Free energy of a mixed-spin Heisenberg cluster of six sites

Quantum spins a of size 1/2 and b, c, d, e, f of size 3/2 have H = ΣJ S·S′ = a·b + a·d + a·e + a·f + b·c + b·f + c·d + c·f + d·e. With ħ and Boltzmann's constant 1, bound F = −T ln Z at T = 2.

Bounds are rounded outwards (lower ones down, upper ones up), and the gaps between them come from the printed numbers.

There are 2 × 4⁵ = 2048 states. With X = S(S + 1) = 3/4 and 15/4, the means mₙ of Hⁿ over them are m₁ = 0, m₂ = ΣJ²XX′/3 = (4×(3/4)×(15/4) + 5×(15/4)²)/3 = 435/16 and, with three triangles, abf, ade and bcf, m₃ = (2/3)ΣΠ(JX) − ΣJ³XX′/6 = (2/3)(2×675/64 + 3375/64) − (1305/16)/6 = 285/8. Exact integer traces give the next ones as 514365/256, 485445/64, 920986335/4096, 3005110815/2048.

Adding angular momenta, a·(b + e + f) ≥ −11/4, d·(a + c + e) ≥ −27/4 and (b·c + b·f + c·f) ≥ −21/4, so H ≥ −59/4. Parallel spins give the ceiling 57/4.

Z/2048 is the mean over the spectrum of φ(x) = exp(−(1/2)x), whose derivatives alternate in sign. A Gauss, Radau or Lobatto rule replaces the spectrum by a few weighted nodes with the same first K moments. It fixes none, one or both of those two ends as nodes, and the others are the roots of an orthogonal polynomial. By Hermite's remainder it overestimates Z if it has a node at −59/4, and otherwise underestimates it.
K = 2: Radau gives (435/3916) φ(−59/4) + 0.8889 φ(435/236) ≈ 177.2 + 0.4, so F ≥ −25.609.
   Radau gives 0.8819 φ(−145/76) + (145/1228) φ(57/4) ≈ 2.289 + 0.0001, so F ≤ −16.905.
K = 3: Lobatto gives 0.055613 φ(−59/4) + 0.8704 φ(−0.2690) + 0.07399 φ(57/4) ≈ 88.736 + 0.996 + 6×10⁻⁵, so F ≥ −24.243.
   Gauss, from the roots of 464x² − 608x − 12615, gives 0.56234 φ(−4.6000) + 0.4377 φ(5.910) ≈ 5.609 + 0.023, so F ≤ −18.706.
K = 4: Radau, from the roots of 778416x² − 3483752x − 16621935, gives 0.022248 φ(−59/4) + 0.66999 φ(−2.897) + 0.30776 φ(7.372) ≈ 35.50 + 2.85 + 0.01, so F ≥ −22.544.
   Radau, from the roots of 194512x² + 538536x − 3774545, gives 0.3917 φ(−6.002) + 0.5734 φ(3.233) + 0.03488 φ(57/4) ≈ 7.875 + 0.114 + 3×10⁻⁵, so F ≤ −19.405.
K = 5: Lobatto, from the roots of x² + 0.02994x − 20.14, gives 0.01120 φ(−59/4) + 0.5031 φ(−4.503) + 0.4593 φ(4.473) + 0.02640 φ(57/4) ≈ 17.87 + 4.78 + 0.05 + 2×10⁻⁵, so F ≥ −21.494.
   Gauss, from the roots of x³ − 3.256284x² − 69.63616x + 52.90522, gives 0.2508640 φ(−7.290583) + 0.60856 φ(0.73995) + 0.1406 φ(9.807) ≈ 9.60657 + 0.42036 + 0.00104, so F ≤ −19.859.
K = 6: Radau, from the roots of x³ − 7.00895x² − 52.8413x + 133.038, gives 0.005729 φ(−59/4) + 0.35747 φ(−5.8658) + 0.5398 φ(2.106) + 0.09699 φ(10.77) ≈ 9.14 + 6.71 + 0.19 + 0.0004, so F ≥ −20.800.
   Radau, from the roots of x³ + 2.9171x² − 52.544x − 66.891, gives 0.161677 φ(−8.2848) + 0.553256 φ(−1.2247) + 0.267076 φ(6.5924) + 0.0179914 φ(57/4) ≈ 10.18 + 1.02 + 0.01 + 1×10⁻⁵, so F ≤ −20.082.

Twenty traces took 2 s. Gaps are relative to −T ln 2048 − F, which is 4.99 at the last row's midpoint, and some odd K are skipped.
K | F ≥ | F ≤ | gap
6 | −20.800 | −20.082 | 14%
7 | −20.437 | −20.174 | 5.3%
8 | −20.311 | −20.218 | 1.9%
9 | −20.259 | −20.232 | 0.54%
10 | −20.2452 | −20.2374 | 0.16%
12 | −20.23972 | −20.23923 | 0.0098%
14 | −20.239371 | −20.239348 | 0.00046%
15 | −20.2393568 | −20.2393527 | 8.2×10⁻⁵%
For the lower bound at K = 6, the bond-by-bond floor −95/4 gives −23.195, and the floor −12.15 from a certified diagonalization gives −20.490.

The susceptibility has χT = tr M²e^(−H/T)/Z, with M = ΣSᶻ. The same rules bound that trace, on the spectrum weighted by M², and it is divided by the opposite bound on Z. The mean of M² over all states is ΣX/3 = 13/2, that of M²H is (2/9)ΣJXX′ = 145/8, and higher powers of H give 7515/32, 224395/128, 11861505/512, 496310205/2048. With K = 12:
T | F ≥ | F ≤ | χT ≥ | χT ≤
8 | −62.591 | −62.590 | 4.659 | 4.660
4 | −33.449 | −33.448 | 3.501 | 3.502
2 | −20.240 | −20.239 | 2.295 | 2.297
1 | −15.01 | −14.91 | 1.26 | 1.62
1/2 | −14.16 | −12.85 | 0.04 | 25.55